Free energy of the spin-½ Ising ferromagnet in a tilted field on the triangular lattice with two types of bond at T = 4

The infinite triangular lattice has sites A, B and C in each cell (x,y). With a bare letter meaning cell 0, the bonds of type 1 are the translates of A–B, A–B(−1,0), A–B(0,−1), A–C, A–C(0,−1) and A–C(1,−1); those of type 2 are the translates of B–C, B–C(1,0) and B–C(1,−1). Each site has Pauli matrices X, Y, Z, and H is the sum of −ZᵢZⱼ over bonds of type 1, −(1/2) ZᵢZⱼ over bonds of type 2 and −Xᵢ − 2 Zᵢ over sites. Bound f = −T ln tr e^(−H/T) per site.

Bounds are rounded outwards (lower ones down, upper ones up). Gaps and their scale Δ come from the printed numbers, and Δ is rounded up.

Cover the lattice with copies of a tile of N sites. The product of their Gibbs states gives Nf ≤ −T ln tr e^(−H_tile/T) + ⟨cut bonds⟩ (Gibbs–Bogoliubov). For a lower bound, put bonds related by H's symmetries in one class, and divide each coupling in the tile by the share of its class that the tiles keep. H is then the mean of that tiling's symmetric images, and as f is concave in H, Nf is at least the scaled tile's free energy.

The tile 1 = A, 2 = B, 3 = C has these levels.
−8.907, −1.893, (1 − 2√5)/2, −0.943, 2.059, (1 + 2√5)/2, 3.410, 5.274
With them unrounded, the trace is e^(2.23) + e^(0.47) + e^(0.43) + e^(0.24) + e^(−0.51) + … ≈ 15.481, and the cut bonds add −1.8271, so f ≤ −4.2618. Scaling 1–2, 1–3, 2–3 by 3 makes the trace e^(3.43) + e^(0.53) + e^(0.18) + e^(0.17) + e^(−0.44) + … ≈ 36.45, so f ≥ −4.7946.

These are the bounds from the tiles found to keep the most squared coupling, with times that leave out that search.
N | bonds kept | f ≥ | f ≤ | time
3 | 3 of 9 | −4.7946 | −4.2618 | 0.01 s
6 | 9 of 18 | −4.7593 | −4.4461 | 0.02 s
9 | 16 of 27 | −4.7586 | −4.5342 | 0.4 s

Now order the sites by y, then x, then letter. Give each a shield, a few earlier sites, and let h be its bonds to earlier sites plus its field. By strong subadditivity, f is at least the mean over sites of ⟨h⟩ − T[S(site and shield) − S(shield)]. Each term alone is at least −T ln λmax(R), where R is e^(−h/T) traced over the site.
A has the earlier neighbours B(−1,0), C(1,−1), C(0,−1), B(0,−1), and R has eigenvalues 2.063 (×4), 2.321 (×7), 3.160 (×4), 4.794.
B has the earlier neighbours A, C(1,−1), and R has eigenvalues 2.079, 2.207, 2.470, 2.887. Its shield then grows by C(2,−1), B(1,−1).
C has the earlier neighbours B, A, B(−1,0), and R has eigenvalues 2.063, 2.126 (×2), 2.321 (×2), 2.658 (×2), 3.160. Its shield then grows by C(−1,0).
So −(4/3) ln(4.794 × 2.887 × 3.160) gives f ≥ −5.04. The Markov entropy decomposition instead minimizes that mean over density matrices that agree wherever their images under H's symmetries overlap, with shields grown to k sites. Its gap to the best tiling's f ≤ −4.5342 is given relative to Δ = 1.95, the most that the best lower bound lets f lie below −T ln 2.
k | unknown averages | f ≥ | gap/Δ | time
2 | 239 | −4.7212 | 9.6% | 2 s
3 | 313 | −4.7211 | 9.6% | 1 s
4 | 866 | −4.7140 | 9.2% | 5 s

These are some uncertified averages in the density matrices that attain those bounds, with a dash where none of them holds the sites.
average | k = 2 | k = 3 | k = 4
⟨ZZ⟩ on A, B | 0.841 | 0.841 | 0.846
⟨ZZ⟩ on B, C | 0.803 | 0.803 | 0.810
⟨X⟩ on A | 0.131 | 0.131 | 0.129
⟨Z⟩ on A | 0.922 | 0.922 | 0.933
⟨X⟩ on B | 0.147 | 0.147 | 0.148
⟨Z⟩ on B | 0.886 | 0.886 | 0.895
⟨ZZ⟩ on B(−1,0), C(1,−1) | 0.803 | 0.803 | 0.804
⟨ZZ⟩ on B(−1,0), B(0,−1) | 0.977 | 0.977 | 0.812
⟨ZZ⟩ on A, C(2,−1) | – | 0.843 | 0.854

For comparison, the high-temperature series −T ln 2 − (29/8)T⁻¹ − 11T⁻² − (7775/192)T⁻³ is no bound. It is set beside the bounds on f here.
T | k = 2 ≥ | tiles ≤ | series
16 | −11.408 | −11.339 | −11.370
8 | −6.327 | −6.181 | −6.249
4 | −4.722 | −4.534 | −4.999
2 | −4.575 | −4.522 | −11.011
1 | −4.573 | −4.552 | −55.813